Casimir bounds for a Heisenberg magnet in a field on an infinite chain of linked triangles

Site i has spin sᵢ and spin vector Sᵢ (ħ = 1). H is the sum of h over all shifts of the site numbers by multiples of 3. Enclose the ground-state energy per cell, e₀, for
  (a) h = 2S₁·S₂ + 3S₁·S₃ + 3S₂·S₃ + S₃·S₄ − 3(S₁ᶻ + S₂ᶻ + S₃ᶻ), with all spins 1
  (b) h = S₁·S₂ + S₁·S₃ + S₂·S₃ + 4S₃·S₄ − 6(S₁ᶻ + S₂ᶻ + S₃ᶻ), with all spins 1

(a) Giving each term its own lowest eigenvalue, e₀ ≥ −27. Larger blocks can do better, and the addition of angular momenta solves some of them. Translates of a term count as the same term.

If the spins of two groups of sites add up to p ≥ q, the scalar product of their spin vectors is at least −q(p + 1). Two groups of sites whose spins add up to p and q have, at total spin S, a scalar product of at least [S(S+1) − p(p+1) − q(q+1)]/2. When a block's field μ equals one of its allowed values of S, S(S+1)/2 − μS is least there. Allowing single bonds to take shares of the field, write h as the sum of the left sides in
  S₄·S₃ − (S₃ + S₄)ᶻ ≥ (2 − 2·2)/2 − 1 = −2
  (1/2)S₁·S₂ ≥ −(1/2)·1·2 = −1
  (3/2)[S₁·S₂ − (S₁ + S₂)ᶻ] ≥ (3/2)[(2 − 2·2)/2 − 1] = −3
  (5/2)S₁·S₃ ≥ −(5/2)·1·2 = −5
  (1/2)[S₁·S₃ − (S₁ + S₃)ᶻ] ≥ (1/2)[(2 − 2·2)/2 − 1] = −1
  (3/2)S₂·S₃ ≥ −(3/2)·1·2 = −3
  (3/2)[S₂·S₃ − (S₂ + S₃)ᶻ] ≥ −3
The shared terms add up: −1 − 3/2 − 1/2 = −3 for S₁ᶻ; −1 − 1/2 − 3/2 = −3 for S₃ᶻ; 1/2 + 3/2 = 2 for S₁·S₂; −3/2 − 3/2 = −3 for S₂ᶻ; 5/2 + 1/2 = 3 for S₁·S₃; 3/2 + 3/2 = 3 for S₂·S₃. So e₀ ≥ −18.

Allowing stars (a site with some of its neighbours), write h as the sum of the left sides in
  (3/2)[S₁·S₂ − (S₁ + S₂)ᶻ] ≥ −3
  (3/2)[S₁·S₃ − (S₁ + S₃)ᶻ] ≥ −3
  (3/2)[S₂·S₃ − (S₂ + S₃)ᶻ] ≥ −3
  (1/4)S₁·(S₂ + S₃) ≥ −(1/4)·1·3 = −3/4
  (1/4)S₂·(S₁ + S₃) ≥ −3/4
  (1/4)S₃·(S₁ + S₂) ≥ −3/4
  S₃·(S₁ + S₂ + S₄) ≥ −1·4 = −4
Here 3/2 + 1/4 + 1/4 = 2 for S₁·S₂; −3/2 − 3/2 = −3 for S₁ᶻ, S₂ᶻ, S₃ᶻ; 3/2 + 1/4 + 1/4 + 1 = 3 for S₁·S₃, S₂·S₃. So e₀ ≥ −61/4 = −15.25.

Over all pairs of a group with total spin S, Σ Sᵢ·Sⱼ = [S(S+1) − Σ sᵢ(sᵢ+1)]/2. Allowing fully connected groups, write h as the sum of the left sides in
  S₃·(S₁ + S₂ + S₄) ≥ −4
  S₁·S₂ + S₁·S₃ + S₂·S₃ − (S₁ + S₂ + S₃)ᶻ ≥ (2 − 3·2)/2 − 1 = −3
  S₁·S₂ + S₁·S₃ + S₂·S₃ − 2(S₁ + S₂ + S₃)ᶻ ≥ (6 − 3·2)/2 − 4 = −4
Here 1 + 1 + 1 = 3 for S₁·S₃, S₂·S₃; 1 + 1 = 2 for S₁·S₂; −1 − 1·2 = −3 for S₁ᶻ, S₂ᶻ, S₃ᶻ. So e₀ ≥ −11.

For an upper bound, take the state, repeated every three sites, with
  S₁ + S₂ (spin 2) and S₃ coupled to spin 1 up, with scalar product −3 and ⟨S₁ᶻ⟩ = ⟨S₂ᶻ⟩ = 3/4, ⟨S₃ᶻ⟩ = −1/2
In a group of sites at its largest spin p, Sᵢ acts as sᵢ/p times the group's spin, and an inner bond gives sᵢsⱼ. The moments follow from a rule: if spins p and q are coupled to total spin S with Sᶻ = S, the first has the mean z component [S(S+1) + p(p+1) − q(q+1)]/(2S + 2). A bond between separate factors of the state gives ⟨Sᵢᶻ⟩⟨Sⱼᶻ⟩. This gives ⟨h⟩ = 2 + 3·(−3/2) + 3·(−3/2) + (−1/2)·(3/4) − 3 = −83/8 = −10.375.

Hence −11 ≤ e₀ ≤ −10.375, a gap of 6.0% of the trial energy's depth below the spectrum's mean (at 0). A ring of 6 sites gives −10.656 (uncertified).

(b) Term by term, e₀ ≥ −32.

Allowing single bonds to take shares of the field, write h as the sum of the left sides in
  2(−S₂ᶻ) ≥ −2
  4[S₄·S₃ − (S₃ + S₄)ᶻ] ≥ 4[(2 − 2·2)/2 − 1] = −8
  S₁·S₂ − 2(S₁ + S₂)ᶻ ≥ (6 − 2·2)/2 − 4 = −3
  S₁·S₃ ≥ −1·2 = −2
  S₂·S₃ − 2(S₂ + S₃)ᶻ ≥ −3
Here −2 − 1·2 − 1·2 = −6 for S₂ᶻ; −4 − 1·2 = −6 for S₁ᶻ, S₃ᶻ. So e₀ ≥ −18.

Allowing stars, write h as the sum of the left sides in
  2(−S₂ᶻ) ≥ −2
  2[S₄·S₃ − (S₃ + S₄)ᶻ] ≥ 2[(2 − 2·2)/2 − 1] = −4
  (1/2)[S₄·(S₃ + S₅) − 2(S₃ + S₄ + S₅)ᶻ] ≥ (1/2)[(6 − 2 − 6)/2 − 4] = −5/2
  (1/2)S₄·(S₃ + S₆) ≥ −(1/2)·1·3 = −3/2
  (1/2)[S₁·(S₂ + S₃) − 2(S₁ + S₂ + S₃)ᶻ] ≥ −5/2
  S₃·(S₂ + S₄) − 2(S₂ + S₃ + S₄)ᶻ ≥ (6 − 2 − 6)/2 − 4 = −5
Here −2 − (1/2)·2 − (1/2)·2 − 1·2 = −6 for S₂ᶻ, S₁ᶻ, S₃ᶻ; 2 + 1/2 + 1/2 + 1 = 4 for S₃·S₄; 1/2 + 1/2 = 1 for S₁·S₂, S₁·S₃. So e₀ ≥ −35/2 = −17.5.

Allowing fully connected groups, write h as the sum of the left sides in
  4(−S₂ᶻ) ≥ −4
  4[S₄·S₃ − (S₃ + S₄)ᶻ] ≥ −8
  S₁·S₂ + S₁·S₃ + S₂·S₃ − 2(S₁ + S₂ + S₃)ᶻ ≥ −4
Here −4 − 1·2 = −6 for S₂ᶻ, S₁ᶻ, S₃ᶻ. So e₀ ≥ −16.

For an upper bound, take the state, repeated every three sites, with
  S₄ and S₃ coupled to spin 1 up, with scalar product −1 and ⟨S₃ᶻ⟩ = ⟨S₄ᶻ⟩ = 1/2
  S₂ᶻ = 1
This gives ⟨h⟩ = 1/2 + (1/2)·(1/2) + 1/2 + 4·(−1) − 6·2 = −59/4 = −14.75.

Hence −16 ≤ e₀ ≤ −14.75, a gap of 8.5% of the trial energy's depth below the spectrum's mean (at 0). A ring of 6 sites gives −15.302.